The equation of state of the spinless t–V model on the dimerized chain

Spinless fermions move on an infinite one-dimensional lattice with sites A and B in each cell. Each cell's bonds, with the far end's cell offset in brackets, are of two types:
  α (strong): A–B, with t = 1, V = 1.5
  β (weak): B–A(1), with t = 0.8, V = 1.2
Each site has two bonds.

  H = Σ_bonds [−t T_ij + V n_i n_j],

with T_ij = c†_i c_j + h.c. and n_i = c†_i c_i. Let e(n) be the ground-state energy per site at n fermions per site. What do bounds on it prove about the chemical potential, the charge gap at n = 1/2 and phase separation?

Bounds are rounded outwards (lower ones down, upper ones up), the lines' intercepts down and trial values Φ up; a tiny safety margin can shift even round values. Percentages come from the printed numbers.

Lower bounds come from Anderson's argument. In a symmetry-averaged state equivalent terms have equal means, so one cell of H − μ Σ n_i has the same mean as any cluster operator h with the same total coefficient for each type of term. That mean is at least the lowest level of h over all particle numbers. All sites are equivalent. The coefficients are optimized on the sites A0 B0 A1 B1 A2 B2, and then on A0 B0 A1 B1 A2 B2 A3 B3 A4 B4 A5 B5 A6, in 2 s a point. Sites are named by position, so B1 is site B of cell 1. Upper bounds are from matrix-product states of bond dimension up to 56. The gap between the two is given relative to the energy that the upper bound gains over uncorrelated sites, filled at random.

At n = 1/2, with sites numbered from 1 as listed, the coefficients on six sites, at μ = 1.02, round to
  h = −0.27(T_12 + T_56)/2 − 0.73 T_34 − 0.8(T_23 + T_45)/2 + 0.44(n_1 n_2 + n_5 n_6)/2 + 1.06 n_3 n_4 + 1.2(n_2 n_3 + n_4 n_5)/2 − 0.6(n_2 + n_5)/2 − 1.44(n_3 + n_4)/2.
With 0, 1, 2, … fermions the lowest levels are about 0.00, −1.58, −1.908, −1.914, −1.69, −1.14, 0.66. The proved minimum gives e ≥ [−1.9145 + 1.02]/2 ≥ −0.4473.

The table's other lower bounds, including all those on 13 sites, come from separate certificates that are not shown. Unless stated otherwise, what follows uses the better lower bound in each row. Each certificate holds at every density, as a line of slope μ below e(n).
n | lower bound, 6 sites | lower bound, 13 sites | upper bound | uncorrelated sites | gap | the better bound's line
1/6 | −0.3001 | −0.2875 | −0.2845 | 0.0375 | 0.93% | −0.0374 − 1.501n
1/4 | −0.4096 | −0.3991 | −0.3947 | 0.0844 | 0.92% | −0.1256 − 1.094n
1/3 | −0.4932 | −0.4683 | −0.4626 | 0.1500 | 0.93% | −0.3053 − 0.489n
1/2 | −0.4473 | −0.4238 | −0.4225 | 0.3375 | 0.17% | −1.0978 + 1.348n
2/3 | −0.0432 | −0.0183 | −0.0126 | 0.6000 | 0.93% | −2.1443 + 3.189n
3/4 | 0.2654 | 0.2759 | 0.2803 | 0.7594 | 0.92% | −2.5696 + 3.794n
5/6 | 0.5999 | 0.6125 | 0.6155 | 0.9375 | 0.93% | −2.8884 + 4.201n
Exactly, e(0) = 0 and e(1) = 1.35.

Since e is convex, its slopes on either side of n lie between those of any chords to a lower and a higher density. The best chords give:
  n = 1/6: μ ≥ (−0.2875 − 0)/(1/6) ≥ −1.73 and μ ≤ (−0.3947 + 0.2875)/(1/12) ≤ −1.28
  n = 1/4: μ ≥ (−0.3991 + 0.2845)/(1/12) ≥ −1.38 and μ ≤ (−0.4626 + 0.3991)/(1/12) ≤ −0.76
  n = 1/3: μ ≥ (−0.4683 + 0.3947)/(1/12) ≥ −0.89 and μ ≤ (−0.4225 + 0.4683)/(1/6) ≤ 0.28
  n = 1/2: μ ≥ (−0.4238 + 0.4626)/(1/6) ≥ 0.23 and μ ≤ (−0.0126 + 0.4238)/(1/6) ≤ 2.47
  n = 2/3: μ ≥ (−0.0183 + 0.4225)/(1/6) ≥ 2.42 and μ ≤ (0.2803 + 0.0183)/(1/12) ≤ 3.59
  n = 3/4: μ ≥ (0.2759 + 0.0126)/(1/12) ≥ 3.46 and μ ≤ (0.6155 − 0.2759)/(1/12) ≤ 4.08
  n = 5/6: μ ≥ (0.6125 − 0.2803)/(1/12) ≥ 3.98 and μ ≤ (1.35 − 0.6125)/(1/6) ≤ 4.43
The charge gap at n = 1/2, the jump of the slope, is at most 2.47 − 0.23 = 2.24. Chords cannot show that it is positive.

If two densities coexist, e is linear between them. That rules out these pairs, and any that enclose them:
  0 and 1/4: mixed with weights 1/3 and 2/3, they have energy at least −0.2661, but e(1/6) ≤ −0.2845;
  1/6 and 1/3: mixed with weights 1/2 and 1/2, they have energy at least −0.3779, but e(1/4) ≤ −0.3947;
  1/4 and 1/2: mixed with weights 2/3 and 1/3, they have energy at least −0.4074, but e(1/3) ≤ −0.4626;
  1/3 and 2/3: mixed with weights 1/2 and 1/2, they have energy at least −0.2433, but e(1/2) ≤ −0.4225;
  1/2 and 3/4: mixed with weights 1/3 and 2/3, they have energy at least 0.0426, but e(2/3) ≤ −0.0126;
  2/3 and 5/6: mixed with weights 1/2 and 1/2, they have energy at least 0.2971, but e(3/4) ≤ 0.2803;
  3/4 and 1: mixed with weights 2/3 and 1/3, they have energy at least 0.6339, but e(5/6) ≤ 0.6155.

At a given μ the density minimizes e − μn. A line a + sn and a trial value Φ of e − μn then require a + (s − μ)n ≤ Φ.
  At μ = −0.5 the state with n = 1/3 reaches −0.2959, so n ≥ (−0.2959 + 0.1256)/(−1.094 + 0.5) ≥ 0.28 and n ≤ (−0.2959 + 1.0978)/(1.348 + 0.5) ≤ 0.44.
  At μ = 1 the state with n = 1/2 reaches −0.9225, so n ≥ (−0.9225 + 0.3053)/(−0.489 − 1) ≥ 0.41 and n ≤ (−0.9225 + 1.0978)/(1.348 − 1) ≤ 0.51.
  At μ = 2 the state with n = 1/2 reaches −1.4225, so n ≥ (−1.4225 + 1.0978)/(1.348 − 2) ≥ 0.49 and n ≤ (−1.4225 + 2.1443)/(3.189 − 2) ≤ 0.61.
  At μ = 3 the state with n = 2/3 reaches −2.0126, so n ≥ (−2.0126 + 1.0978)/(1.348 − 3) ≥ 0.55 and n ≤ (−2.0126 + 2.1443)/(3.189 − 3) ≤ 0.70.